A strict-correlation bound on the ground state of five electrons hopping on 11 sites of a triangular lattice

A finite lattice model has five spin-polarized electrons, at most one per site. Along two unit vectors at 60°, the sites are A (2,0), B (3,0), C (0,1), D (1,1), E (2,1), F (0,2), G (1,2), H (2,2), J (0,3), K (1,3), L (0,4):

     A B
  C D E
   F G H
    J K
     L

The softened Coulomb pair energy 240/(r + 1) is rounded to w = 120, 88, 80, 66, 60, 54, 52 at squared distances r² = 1, 3, 4, 7, 9, 12, 13. A trap 12r² around G gives the rounded site energies v = A 36, B 48, C 36, D 12, E 12, F 12, G 0, H 12, J 12, K 12, L 36. With n_i counting the particles on site i, the Hamiltonian is Ĥ = T + Σ v_i n_i + W, where W is the total repulsion and T hops with amplitude −t = −20 along the bonds AB, AD, AE, BE, CD, CF, DE, DF, DG, EG, EH, FG, FJ, GH, GJ, GK, HK, JK, JL, KL. E₀ is its lowest eigenvalue.

Bounds are rounded outwards (lower ones down, upper ones up). Gaps come from the printed numbers.

The pair energies are
    B  C   D   E   F   G   H   J   K   L
A 120 88 120 120  80  88  80  66  66  54
B     66  88 120  66  80  88  60  66  52
C        120  80 120  88  66  80  66  60
D            120 120 120  88  88  80  66
E                 88 120 120  80  88  66
F                    120  80 120  88  80
G                        120 120 120  88
H                             88 120  80
J                                120 120
K                                    120

Upper bounds. Without hopping, the best configuration (list of occupied sites) is BCFHL, with repulsion 66 + 66 + 88 + 52 + 120 + 66 + 60 + 80 + 80 + 80 = 758 and site energy 144, so E₀ ≤ 902. A trial vector from diagonalizing 462 states gives E₀ ≤ 788.73, with ⟨n⟩ = A 0.31, B 0.58, C 0.86, D 0.17, E 0.21, F 0.40, G 0.26, H 0.74, J 0.42, K 0.20, L 0.86 (rounding makes them total 5.01). Gaps are relative to the 113.27 that hopping gains.

Lower bounds. For any potential u, Ĥ = (T + Σ (v_i + u_i) n_i) + (W − Σ u_i n_i). The first part describes free fermions, and is at least the sum of its lowest filled levels, which are rounded down here. The second is classical, and is at least its minimum over the 462 configurations.
1. Take u = 0. The filled levels sum to −70.83 − 26.29 − 15.12 + 10.18 + 23.40 = −78.66. The classical minimum is 754, at ABCHL. So E₀ ≥ 675.34 (gap 100%).
2. Take u = −v, which leaves bare hopping. The filled levels sum to −81.81 − 46.84 − 33.23 − 14.66 + 3.63 = −172.91. The classical minimum is 758 + 144 = 902, at BCFHL. So E₀ ≥ 729.09 (gap 53%).
3. Take the mean field of the trial occupations, Σ_{j≠i} w_ij ⟨n_j⟩, rounded and shifted: u = (80, 18, 9, 159, 147, 120, 170, 54, 115, 144, 0). The filled levels sum to 24.64 + 34.63 + 46.68 + 57.93 + 99.27 = 263.15. The classical minimum is 948 − 645 = 303, at ADEJK. So E₀ ≥ 566.15 (gap 197%).
4. Maximize over u, which is Kohn–Sham theory with the strictly correlated functional, and round: u = (27, 0, 23, 73, 66, 68, 95, 41, 65, 59, 13). The filled levels sum to −6.44 + 17.88 + 33.18 + 42.06 + 69.28 = 155.96. The classical minimum is 812 − 199 = 613, at ACGHL (tied with ACHJL, BCEJK, BCFHL, BDFHL and BDFKL). So E₀ ≥ 768.96 (gap 17%).

Before u is rounded, mixtures of the free ground states and of the classical minima share one density, A 0.38, B 0.62, C 0.73, D 0.27, E 0.27, F 0.35, G 0.27, H 0.71, J 0.38, K 0.29, L 0.73 (uncertified). The gap of 19.77 has two sources: the trial vector lies 4.52 above step 4's sum of levels and 15.25 above its classical minimum. Eight of the vector's likeliest configurations are
configuration | repulsion W | Σu | W − Σu above its minimum | probability
BCFHL | 758 | 145 | 0 | 0.100
BCHJL | 760 | 142 | 5 | 0.092
BCGHL | 788 | 172 | 3 | 0.065
ACHJL | 782 | 169 | 0 | 0.062
ACFHL | 788 | 172 | 3 | 0.055
ACGHL | 812 | 199 | 0 | 0.040
BCDHL | 774 | 150 | 11 | 0.023
CEFHL | 840 | 211 | 16 | 0.023

Changing the hopping, with u optimized anew and each gap relative to that hopping's gain:
t | E₀ ≥, with u = 0 | E₀ ≥, best u | E₀ ≤ | gap
2 | 795.0 | 897.98 | 899.09 | 38%
8 | 764.2 | 862.30 | 872.07 | 33%
20 | 675.3 | 768.96 | 788.73 | 17%
80 | 165.1 | 264.56 | 289.94 | 4.1%
200 | −870.7 | −768.93 | −741.90 | 1.6%